The kinetic energy of sulfur trioxide from density matrices under an energy cap

Sulfur trioxide, SO₃, is trigonal planar, in the yz plane with one bond along z. It has S–O = 1.45 Å. Ĥ is the Coulomb Hamiltonian of 6 electrons (34 more are frozen) in 7 orbitals: 1e″⁴ 1a₂′² of Hartree–Fock (RHF) in cc-pVDZ, and the 4 virtual combinations closest to the STO-3G space. Its rounded integrals define a finite-basis problem, not the continuum one. Energies are in mEh, with totals counted from E(RHF) = −621.988 Eh. The Fock levels are 1e″ −557 (100% on O), 1a₂′ −530 (100% on O), 3a₂″ 77 (51% on S), 6a₁′ 246 (60% on O) and 6e′ 548 (57% on S). Percentages are uncertified weights of orbitals on sets of like atoms and, below, of vectors in excitations i → a of the RHF determinant (only the largest are listed).

ψ is the lowest of 136 ¹A₁ states (in C₂v), and A is the kinetic energy, ½Σp² over the 6 active electrons (in Eh). Operators are projected on these states. Enclose ⟨A⟩ in ψ by semidefinite programs over the 197 elements of the one- and two-electron density matrices, given the electron number N, the spin S and an upper bound U on the energy. Bounds are rounded outwards. Widths are taken from the printed bounds; other table entries, intermediate steps and diagnostics use unrounded values.

The one-electron matrix of A has the rounded eigenvalues 2.19 (×2), 2.53, 3.5, 4.55, 4.87 (×2). Filling the unrounded ones from either end with 3 pairs gives A₋ = 13.8 ≤ A ≤ A₊ = 28.6. Shell by shell, RHF gives 4×2.191 (1e″) + 2×2.528 (1a₂′) ≈ 13.82. Every state has ⟨O†O⟩ ≥ 0 for O ~ aa (D), a†a† (Q) and a†a (G), and ⟨O†O + OO†⟩ ≥ 0 for aaa (T1) and a†aa (T2). For O ~ a†a that keep its spin and spatial symmetry, the eigenstate ψ also obeys 3 Brillouin equations ⟨[Ĥ, O]⟩ = 0 (B) and, being the lowest, stability, ⟨[O†, [Ĥ, O]]⟩ ≥ 0 (St). So ⟨A⟩ lies between the extremes of A over all density matrices that pass these tests and have ⟨Ĥ⟩ ≤ U; no gap is needed. With U = −26.81, from full CI, verified dual solutions give these intervals, whose widths are in units of 0.0732, the distance from RHF's 13.8188 to the uncertified true 13.8920:
conditions | largest block | seconds | energy ≥ | ⟨A⟩ | width
D and occupations ≤ 2 | 10 | 0.22 | −870 | [13.8, 20.5] | 92
DQ | 10 | 0.26 | −90 | [13.8, 17.9] | 56
DQG | 13 | 0.50 | −30.0 | [13.86, 14.00] | 1.9
DQG + B | 13 | 0.52 | −30.0 | [13.86, 14.00] | 1.9
DQG + T1 + T2 | 86 | 8.2 | −26.883 | [13.885, 13.901] | 0.22
DQG + T1 + T2 + B | 86 | 8.4 | −26.883 | [13.885, 13.901] | 0.22

B removes under 3% of the DQG width. It cannot raise the energy bound, since the relaxed set is closed under orbital rotations. T1 and T2 take the distance from that bound to U from 3.19 to 0.073, for which a square-root law predicts a width of 0.14×√(0.073/3.19) ≈ 0.021; it is 0.016. Keeping occupations between 0 and 2, DQG + B gives [13.84, 14.09] without D, [13.84, 14.10] without Q and [13.8, 17.9] without G.

On states of this N and S, with the squares O†O sorted by O's spin, the DQG certificates read, with rounded multipliers, A − 13.86 ⪰ 0.00662(U − Ĥ) + squares, whose mean in ψ includes 45% from singlet G, 20% from singlet Q and 16% from triplet G; and 14.00 − A ⪰ 0.0159(U − Ĥ) + squares, whose mean in ψ includes 43% from singlet G, 19% from singlet D and 16% from singlet Q. DQG's extreme one-electron density matrices (uncertified) differ most in:
element | of A | at the minimum | in ψ | at the maximum
3a₂″ | 3.5 | 0.021 | 0.039 | 0.063
1e″ (one orbital) | 2.19 | 1.989 | 1.980 | 1.957
6a₁′ | 4.55 | 0.001 | 0.001 | 0.021
1a₂′ | 2.53 | 1.995 | 1.992 | 1.982
The minimum has a violated doublet T2 condition, led by a†(1e″) a(1e″) a(3a₂″). The maximum has a violated doublet T2 condition, led by a†(1e″) a(1e″) a(3a₂″).

Looser caps give these intervals, beside the extremes over genuine states under the same cap:
cap U | all ¹A₁ states (uncertified) | DQG | DQG + B | DQG + B + St
none | – | [13.8, 28.6] | [13.8, 28.6] | [13.8, 26.4]
0 (RHF) | [13.82, 14.12] | [13.81, 14.28] | [13.81, 14.28] | [13.81, 14.28]
−25.9 (CISD) | [13.867, 13.922] | [13.85, 14.02] | [13.85, 14.02] | [13.85, 14.02]
−26.81 (full CI) | [13.8898, 13.8944] | [13.86, 14.00] | [13.86, 14.00] | [13.86, 14.00]

With no cap, B and St leave 85% of DQG's interval, and B alone 100%. The RHF value, 13.8188, is first excluded by DQG, and DQG + T1 + T2 proves that correlation in this space raises ⟨A⟩ by 0.066 to 0.083 Eh.